Heisenberg network of six spins with a mode that stretches two bonds

With Pauli matrices X, Y, Z, and no cut-off on the quanta, whose energy is the unit,
H = h + a†a + gV(a + a†), g = 0.4,
h = 0.5(X₁ + X₂ + X₃ + X₄ + X₅ + X₆) + X₁X₂ + Y₁Y₂ + Z₁Z₂ + X₁X₆ + Y₁Y₆ + Z₁Z₆ + X₂X₃ + Y₂Y₃ + Z₂Z₃ + X₂X₆ + Y₂Y₆ + Z₂Z₆ + X₃X₄ + Y₃Y₄ + Z₃Z₄ + X₃X₅ + Y₃Y₅ + Z₃Z₅ + X₄X₅ + Y₄Y₅ + Z₄Z₅ + X₅X₆ + Y₅Y₆ + Z₅Z₆,
V = X₁X₂ + Y₁Y₂ + Z₁Z₂ + X₃X₅ + Y₃Y₅ + Z₃Z₅.
Enclose the lowest energy E.

Bounds are rounded outwards (lower ones down, upper ones up). Gaps come from the printed numbers.

h has the lowest level −10.128. With |A|² = A†A, dropping |a + gV|² leaves h − 0.16V² ≥ −13.427, where
V² = 6 − 2(X₁X₂ + Y₁Y₂ + Z₁Z₂ + X₃X₅ + Y₃Y₅ + Z₃Z₅) + 2(X₁X₂X₃X₅ + X₁X₂Y₃Y₅ + X₁X₂Z₃Z₅ + Y₁Y₂X₃X₅ + Y₁Y₂Y₃Y₅ + Y₁Y₂Z₃Z₅ + Z₁Z₂X₃X₅ + Z₁Z₂Y₃Y₅ + Z₁Z₂Z₃Z₅).
The bound ignores the commutators
C = [h, V] = 2i(X₁Y₂Z₃ − X₁Z₂Y₃ − Y₁X₂Z₃ + Y₁Z₂X₃ + Z₁X₂Y₃ − Z₁Y₂X₃ − X₂Y₃Z₅ + X₂Z₃Y₅ + Y₂X₃Z₅ − Y₂Z₃X₅ − Z₂X₃Y₅ + Z₂Y₃X₅ + X₃Y₅Z₆ − X₃Z₅Y₆ − Y₃X₅Z₆ + Y₃Z₅X₆ + Z₃X₅Y₆ − Z₃Y₅X₆),
D = [V, C] = 8(X₁X₃ + Y₁Y₃ + Z₁Z₃ + X₂X₅ + Y₂Y₅ + Z₂Z₅ + X₃X₆ + Y₃Y₆ + Z₃Z₆ − X₅X₆ − Y₅Y₆ − Z₅Z₆) − 16(X₂X₃ + Y₂Y₃ + Z₂Z₃) − 8(X₁Y₂X₃Y₅ − X₁Y₂Y₃X₅ + X₁Z₂X₃Z₅ − X₁Z₂Z₃X₅ − Y₁X₂X₃Y₅ + Y₁X₂Y₃X₅ + Y₁Z₂Y₃Z₅ − Y₁Z₂Z₃Y₅ − Z₁X₂X₃Z₅ + Z₁X₂Z₃X₅ − Z₁Y₂Y₃Z₅ + Z₁Y₂Z₃Y₅),
C†C = 72 − 8(X₁X₂ + Y₁Y₂ + Z₁Z₂ + X₁X₃ + Y₁Y₃ + Z₁Z₃ + X₂X₅ + Y₂Y₅ + Z₂Z₅ + X₃X₆ + Y₃Y₆ + Z₃Z₆ + X₅X₆ + Y₅Y₆ + Z₅Z₆) − 16(X₁X₅ + Y₁Y₅ + Z₁Z₅ + X₂X₃ + Y₂Y₃ + Z₂Z₃ + X₂X₆ + Y₂Y₆ + Z₂Z₆ + X₃X₅ + Y₃Y₅ + Z₃Z₅) + 16(X₁X₂X₃X₅ + Y₁Y₂Y₃Y₅ + Z₁Z₂Z₃Z₅ + X₂X₃X₅X₆ + Y₂Y₃Y₅Y₆ + Z₂Z₃Z₅Z₆) + 8(X₁X₂Y₃Y₅ + X₁X₂Z₃Z₅ + X₁Y₂X₃Y₅ + X₁Z₂X₃Z₅ + Y₁X₂Y₃X₅ + Y₁Y₂X₃X₅ + Y₁Y₂Z₃Z₅ + Y₁Z₂Y₃Z₅ + Z₁X₂Z₃X₅ + Z₁Y₂Z₃Y₅ + Z₁Z₂X₃X₅ + Z₁Z₂Y₃Y₅ + X₁Y₂X₅Y₆ − X₁Y₂Y₅X₆ + X₁Z₂X₅Z₆ − X₁Z₂Z₅X₆ − Y₁X₂X₅Y₆ + Y₁X₂Y₅X₆ + Y₁Z₂Y₅Z₆ − Y₁Z₂Z₅Y₆ − Z₁X₂X₅Z₆ + Z₁X₂Z₅X₆ − Z₁Y₂Y₅Z₆ + Z₁Y₂Z₅Y₆ + X₂X₃Y₅Y₆ + X₂X₃Z₅Z₆ + X₂Y₃X₅Y₆ + X₂Z₃X₅Z₆ + Y₂X₃Y₅X₆ + Y₂Y₃X₅X₆ + Y₂Y₃Z₅Z₆ + Y₂Z₃Y₅Z₆ + Z₂X₃Z₅X₆ + Z₂Y₃Z₅Y₆ + Z₂Z₃X₅X₆ + Z₂Z₃Y₅Y₆).

Eigenstates have ⟨[H, Va]⟩ = ⟨(C − V)a − gV²⟩ = 0. Adding cg times this and its adjoint turns the square into |a + g(1 − c)V − gcC|², and leaves h − g²[(1 + c²)V² − c(1 − c)D + c²C†C]. Its lowest level, a lower bound on E for any c, is at least −13.311 at c = 0.02, −13.276 at 0.03, −13.250 at 0.05, −13.434 at 0.1 and −13.949 at 0.15 (near the best of eleven values tried, 10 ms in all). For c = 0.05 the operator is
h − 0.1604V² + 0.0076D − 0.0004C†C.

The adiabatic bound works with the coordinate q = (a + a†)/2 instead. The zero-point energy of an oscillator of frequency κ gives a†a ≥ (1 − κ²)q² − (1 − κ)/2, and what is left can be minimized at each q. The lowest level of h + 0.8qV is concave in q, so it lies above its chords, and its slope is at most 4.8 in size. At q = −2.8, −2.4, …, 2.8 it is at least −11.789, −11.252, −10.751, −10.31, −9.964, −9.774, −9.811, −10.129, −10.754, −11.754, −13.455, −15.249, −17.085, −18.943, −20.817. With κ = 0.05 the worst piece is −7.795 − 4.645q + 0.9975q² − 0.475, at q ≈ 2.328, so E ≥ −13.678. A finer and wider grid gives −13.677 at κ = 0.05, and a coherent state at q = 2.3 gives E ≤ −13.186.

Ritz gives −10.609 with 1 quantum, −11.012 with 2, −12.093 with 4, −12.990 with 8 and −13.19907 with 16. From below, E ≥ x if every 64×64 pivot Fₙ = h + n − x − (n + 1)g²VFₙ₊₁⁻¹V is positive, where a completed square shows Fₙ ≥ n/2 for large n. With that and Ritz at 40 quanta, E is in [−13.1995553, −13.1995551] (0.1 s). Relative to the shift from h's level (≈ 3.07) the gaps are 7.4% (square), 1.6% (commutator) and 16% (adiabatic).

uncertified means | h | V² | D | C†C
lowest level at c = 0 | −8.10 | 33.27 | 45.74 | 244.91
at c = 0.05 | −7.88 | 34.27 | 29.63 | 242.33
Ritz state, with ⟨a†a⟩ ≈ 5.4 | −7.78 | 34.72 | 27.83 | 241.60

As g varies, with the lower bounds on the left:
g | square | commutator (c) | adiabatic (κ) | E | coherent state
0.1 | −10.193 | −10.176 (0.1) | −10.298 (0.82) | [−10.162, −10.161] | −10.150
0.2 | −10.421 | −10.357 (0.1) | −10.542 (0.55) | [−10.289, −10.288] | −10.240
0.3 | −11.207 | −11.037 (0.05) | −11.376 (0.1) | [−10.933, −10.932] | −10.895
0.4 | −13.427 | −13.250 (0.05) | −13.677 (0.05) | [−13.200, −13.199] | −13.186
0.6 | −20.339 | −20.212 (0.03) | −20.682 (0) | [−20.185, −20.184] | −20.175
0.8 | −30.281 | −30.197 (0.02) | −30.673 (0) | [−30.175, −30.174] | −30.171